Weighted clusters for the spin-1/2 Heisenberg model on a bond-depleted square lattice, J = (1, 1, 1)

Spins 1/2 sit on an infinite square lattice with 1/4 of its bonds removed. Its 2D cell has four sites (A, B1, B2, C), and B1(1,0) is B1 shifted by (1,0) cells. Each cell's six bonds form three symmetry classes:
class 1, J₁ = 1: B1–C, B2–C (making three-site paths)
class 2, J₂ = 1: A–B1(1,0), A–B2(−1,1) (making three-site paths)
class 3, J₃ = 1: A–B1, A–B2(0,1) (making three-site paths)
H = Σ J Sᵢ·Sⱼ counts each bond once, with ħ = 1. Bound the ground-state energy per site, e.

Bounds are rounded outwards (lower ones down, upper ones up). Gaps and percentages come from the printed numbers.

Let c₁, c₂, c₃ be the means of ⟨S·S⟩ over each class. Then e = 0.5 c₁ + 0.5 c₂ + 0.5 c₃. Adding angular momenta shows c₁ + c₂ + c₃ ≥ −5/4 on a three-arm star (B1, A, C, A(−1,0)). Multiplying by 0.5 gives e ≥ −0.6250.

Any state bounds e from above. These repeat a unit along the given cell vectors, perhaps with commuting or disjoint gates on top, so that interval arithmetic can evaluate them on the infinite lattice.
optimized unit | repeated by | e ≤
four unentangled spins | (1,0) (0,1) | −0.375 + 10⁻⁶
four spins with 6 commuting gates exp(−iθSᶻSᶻ), one a bond, in local axes | (1,0) (0,1) | −0.5168
one 16-site cluster | (3,−1) (1,1) | −0.5099
one 16-site cluster joined by two 4-site and one 3-site gate | (3,−1) (1,1) | −0.5370

For Anderson's cluster bound, spread one cell's total couplings, 2 for c₁, 2 for c₂ and 2 for c₃, over the matching terms in a cluster, to make an operator W. Averaged over its symmetry copies, ⟨W⟩ = 4e in the ground state, so e ≥ λ/4 for its lowest eigenvalue λ. The weights can be tuned, and other terms added with weights that cancel over equivalent places, since neither changes that average. These are six of 49 clusters tried with tuned weights, each the best trade-off of bound and simplicity in its size range, except V, picked as a weaker contrast:
I, a square with two of its six neighbours: A, B1, A(−1,0), B2(−1,1), C, C(−1,1)
II, a square with four of its six neighbours: A, B1, A(−1,0), B2(−1,1), B1(1,0), B2(−2,1), C, C(−1,1)
III, B1 with its three neighbours and seven further sites: B1, A(−1,0), A, C, B2(−1,1), B1(−1,0), B1(1,0), B2(−2,1), B2, B2(0,1), C(−1,1)
IV, a square with its six neighbours and two further sites: A, B1, A(−1,0), B2(−1,1), B1(−1,0), B2(0,1), B1(1,0), B2(−2,1), C, C(−1,1), B2, B1(−1,1)
V, C with its two neighbours and ten further sites: C, B1, B2, A, A(0,−1), A(−1,0), A(1,−1), B1(1,−1), B2(−1,1), B1(1,0), B2(−1,0), B1(−1,0), B2(1,0)
VI, a square with its six neighbours and four further sites: A, B1, A(−1,0), B2(−1,1), B1(−1,0), B2(0,1), B1(1,0), B2(−2,1), C, C(−1,1), B2, B1(−1,1), C(1,0), C(−2,1)

The table has certified lower bounds on e, with the number of free weights in brackets. The gap is from a row's best bound to the best trial state's energy, relative to that energy's magnitude, 0.5370.
cluster | sites | bonds by class | equal weights | tuned weights | added pair terms | added four-site terms | gap | seconds
I | 6 | 2+2+2 | −0.6129 | none free | none free | none free | 14% | <0.1
II | 8 | 2+4+2 | −0.6623 | −0.6118 (1) | none free | none free | 14% | 0.2
III | 11 | 3+4+4 | −0.6103 | −0.5786 (8) | −0.5686 (25) | not run | 5.9% | 0.6
IV | 12 | 4+4+4 | −0.5954 | −0.5714 (3) | −0.5670 (5) | not run | 5.6% | 0.5
V | 13 | 2+6+6 | −0.6244 | −0.5905 (4) | −0.5895 (8) | not run | 9.8% | 2
VI | 14 | 6+4+4 | −0.6082 | −0.5703 (4) | −0.5661 (11) | not run | 5.4% | 3
On VI, tuned weights close 53% of the gap from −0.6082 and added pair terms 5.9%. The 12 sites of IV beat the 13 of V by 0.0225.

Number the sites of IV from 1 to 12. Each row's terms share its weight evenly.
for | terms | equal weight | mean in a ground state of that W | tuned weight
c₁ | 2–9, 4–10 | 1 | −0.327 | 1.44
c₁ | 9–11, 10–12 | 1 | −0.622 | 0.56
c₂ | 1–4, 2–3 | 1 | −0.309 | 1.37
c₂ | 1–7, 3–8 | 1 | −0.408 | 0.63
c₃ | 1–2, 3–4 | 1 | −0.309 | 1.37
c₃ | 1–6, 3–5 | 1 | −0.408 | 0.63
Equal weights let c₁ be −0.622 on 9–11 but −0.327 on the equivalent 2–9. Tuning gives these two terms the weights 0.28 and 0.72, and both means become −0.454 in a mixture of the tuned W's lowest states. For total Sᶻ = 0, 1, 2, 3, 4, W's lowest levels are −2.2853, −2.2853, −2.2853, −1.9081, −1.4562, and no other sector goes below the least of them. With these rounded weights, interval Cholesky factorization proves W ≥ −2.2853, so e ≥ −0.5714.

That optimum still tells apart operators that the lattice makes equivalent. Added terms equalize the set below, the best of up to four tried, using one of the two further free weights.
added terms | mean beforehand | weight
S·S on 2–4 | 0.185 | −0.32
S·S on 5–8, 6–7 | 0.250 | 0.32
The six earlier weights are now 1.45, 0.55, 1.31, 0.69, 1.31, 0.69. With this rounding, W ≥ −2.2682, so e ≥ −0.5671, a gain of 0.0043. The table's −0.5670 comes from a separate certificate, with all five free weights tuned to seven decimals.

The best lower bound is the table's entry for VI with added pair terms, whose certificate isn't printed. So −0.5661 ≤ e ≤ −0.5370, which is 0.1620 to 0.1911 below the unentangled state's −0.375. Quantum Monte Carlo on 880 sites at temperature 1/40 gives an uncertified −0.5438 ± 0.0001, 77% of the way from the lower bound to the upper.
uncertified mean | optimum of cluster VI | best trial state | difference × coefficient in e
c₁ | −0.4502 | −0.4244 | 0.0129
c₂ | −0.3387 | −0.3249 | 0.0069
c₃ | −0.3433 | −0.3249 | 0.0092
The last column adds up to 0.0290, which differs from cluster VI's gap of 0.0291 owing to rounding.

Retuning cluster IV, without added terms, at other values of J₃ gives these bounds, beside its uncertified means:
J₃ | e ≥ | c₁ | c₂ | c₃
0.25 | −0.4772 | −0.47 | −0.45 | −0.13
0.5 | −0.4992 | −0.46 | −0.42 | −0.22
0.75 | −0.5314 | −0.46 | −0.38 | −0.29
1.25 | −0.6169 | −0.45 | −0.31 | −0.38
1.5 | −0.6665 | −0.44 | −0.28 | −0.41
2 | −0.7735 | −0.43 | −0.23 | −0.44
Used as a trial state at another J₃, the original ground state has energy e + (0.5 c₃)(J₃ − 1), which can't be below that row's bound. Since e ≤ −0.5370, J₃ = 2 gives c₃ ≥ (−0.7735 + 0.5370)/0.5 ≥ −0.473 and J₃ = 0.25 gives c₃ ≤ (−0.4772 + 0.5370)/(−0.375) ≤ −0.159.